Temple and Schur bounds for Cr₄ as a butterfly

All 4 sites are Cr³⁺ (s = 3/2). H = Σ J Sᵢ·Sⱼ over 5 bonds (model values, cm⁻¹):
J = 20 on 1–4, 2–4
J = 16 on 1–2, 1–3
J = 15 on 2–3
Bound E(S), the lowest energy of total spin S, and find the ground state's spin.

Bounds are rounded outwards (lower ones down, upper ones up), and the terms of Schur's sum are rounded up. Errors and differences come from the printed numbers.

With S(…) summing spins, H is H₀ = 16 S₁·S(3,4) + 16 S(1,3,4)·S₂ plus V = 4 S₁·S₄ − S₂·S₃ + 4 S₂·S₄. If S(3,4) and S(1,3,4) have spins a and b, H₀ has Kambe's levels ε = −8 a(a+1) + 8 S(S+1) − 60. Piece by piece,
  4 S₄·S(1,2) ≥ −4×(3/2)×(3 + 1) = −24
  −S₂·S₃ ≥ −(3/2)×(3/2) = −2.25
So V ≥ −24 − 2.25 = −26.25.

By Weyl, a sector's nth level is at least its nth ε − 26.25; ρ is this bound for n = 2. Its first Kambe state has ⟨H⟩ = η ≥ E, where each bond of V adds J × projection factors × the dot product of the groups it joins. V's squared elements w to other states follow from 6j symbols, and only nonzero ones are listed. Temple gives E ≥ η − Σw/(ρ − η) if η < ρ. The Schur complement gives E ≥ L if L < ρ and Σ w/(ε − 26.25 − L) ≤ η − L.

S = 0, 4 multiplets: (a, b) = (3, 3/2) at ε = −156, (2, 3/2) at −108, (1, 3/2) at −76, (0, 3/2) at −60.
  η = −156 + 4×(1/2)×(−6) − 1×(4/5)×(−15/4) + 4×(4/5)×(−15/4) = −177, and ρ = −134.25.
  To (2, 3/2) at −108: w = (4 − 1 − 4)²×63/80 = 0.7875
  Temple: E ≥ −177 − 0.7875/42.75 ≥ −177.0185.
  Schur: L = −177.0185 works, as 0.7875/42.7685 ≤ 0.01842 ≤ 0.0185.

S = 1, 9 multiplets: (a, b) = (3, 3/2) at ε = −140, (3, 5/2) at −140, (2, 1/2) at −92, (2, 3/2) at −92, …
  η = −140 + 4×(1/2)×(−6) − 1×(4/5)×(−11/4) + 4×(4/5)×(−11/4) = −158.6. The lowest ε is degenerate, so Weyl's E ≥ −166.25 stands.

Diagonalization certifies −177.0134642 ≤ E(0) ≤ −177.0134641. Errors from that upper end, relative to η − E ≈ −177 + 177.0134641 = 0.0134641, with Schur and Ritz keeping the lowest Kambe states exactly:
  Weyl: ≥ −182.25 (38893%)
  Temple: ≥ −177.0185 (37%)
  1 state: ≥ −177.0185 (37%), ≤ −177 (100%)
  2 states: ≥ −177.0134659 (0.013%), ≤ −177.0134584 (0.042%)
Second-order perturbation theory, −177 − 0.7875/48 ≈ −177.0164, is too low by 22% of η − E.

For other spins Weyl gives E(2) ≥ −134.25 from (3, 3/2), E(3) ≥ −86.25 from (3, 3/2), E(4) ≥ −22.25 from (3, 5/2), and no less for the rest. So S = 0 is lowest, by between −166.25 + 177.0134641 = 10.7634641 and −158.6 + 177.0134642 = 18.4134642 cm⁻¹.